A nuclear rotor with a frozen quasiparticle at spin 61/2: bounds from sums of squares

A rigid core with rotational constants a_k = 2, 3, 5 carries a fixed angular momentum j = (0, 0, 13/2). Its energy is Σ a_k (S_k − j_k)², less the constant 211.25. On the 62 states of S = 61/2, with [S_x, S_y] = iS_z,
H = 2 S_x² + 3 S_y² + 5 S_z² − 65 S_z.
Bound the lowest eigenvalue E.

Bounds are rounded outwards (lower ones down, upper ones up). Gaps and percentages come from the printed numbers, unless stated otherwise.

A coherent state along the unit vector n has ⟨S_x²⟩ = 915 n_x² + 15.25, so ⟨H⟩ = 1830 n_x² + 2745 n_y² + 4575 n_z² − 1982.5 n_z + 152.5. At n = (√0.8704, 0, 0.36), E ≤ 1624.56. At the unrounded minimum the curvatures of ⟨H⟩/S are 60.000 and 156.53, so harmonic fluctuations would lower its 1624.549 by (√156.53 − √60.000)²/4, to 1618.872 (uncertified). With m the projection on the unrounded best n, the states m = 59/2 and 57/2 lie 108 and 214 above m = 61/2, and |⟨61/2|H|57/2⟩| ≈ 34.4. Mixing m ≥ 57/2 gives E ≤ 1619.119, m ≥ 53/2 gives E ≤ 1618.693 and m ≥ 45/2 gives E ≤ 1618.650.

Berezin–Lieb. H is an integral over coherent-state projectors, which resolve the identity, of a function found by S_x → 31.5 n_x and S_x² → 31.5·32 n_x² − 15.75. So E is at least that function's minimum on the sphere. The function is 2016 n_x² + 3024 n_y² + 5040 n_z² − 2047.5 n_z − 157.5. Adding −2016 (n² − 1) and completing squares, E ≥ −157.5 + 2016 − 1023.75²/3024 ≥ 1511.91.

Real squares. Adding −2 times the Casimir S_x² + S_y² + S_z² = 960.75 gives H − 1921.5 = S_y² + 3 S_z² − 65 S_z. Completing each square, E ≥ 1921.5 − 32.5²/3 ≥ 1569.41. Equality would need the sharp values S_y = 0 and S_z ≈ 10.8, against ΔS_x ΔS_y ≥ |⟨S_z⟩|/2 ≈ 5.4. Complex squares A†A, with A linear in the spin, could also use the commutators, but here the best of them give only 1569.45.

Diagonalization gives E ≤ 1618.64914, which is about 5.90 below the best coherent state's 1624.549. Gaps are shares of that 5.90. The harmonic estimate is too high by 3.8%. The best sums of squares of polynomials of degree d in the spin give these bounds, beside the (uncertified) moments of their dual solutions. Each row has its own certificate, which isn't printed.
d | operators | E ≥ | gap | ⟨S_x²⟩ | ⟨S_y²⟩ | ⟨S_z²⟩ | ⟨S_z⟩ | time
1 | 4 | 1569.45145 | 834% | 843.38 | 0.03 | 117.33 | 10.83 | 20 ms
2 | 9 | 1618.51145 | 2.3% | 807.94 | 25.17 | 127.64 | 10.94 | 60 ms
3 | 16 | 1618.64897 | 0.0029% | 808.03 | 24.84 | 127.88 | 10.94 | 0.2 s
exact | – | 1618.64913 | – | 808.03 | 24.84 | 127.88 | 10.94 | –

For other spins, with the linear terms multiplied by S/30.5, the energy, that scale and each method's gap are below. The row S = 61/2 uses the figures above, and the others unrounded ones.
S | E ≤ | scale | Berezin–Lieb | real squares | d = 1 | d = 2
15/2 | 118.18 | 1.51 | 1840% | 793% | 791% | 10%
15 | 418.98 | 2.93 | 1826% | 823% | 822% | 4.9%
61/2 | 1618.65 | 5.90 | 1809% | 835% | 834% | 2.3%
61 | 6254.29 | 11.7 | 1800% | 840% | 839% | 1.2%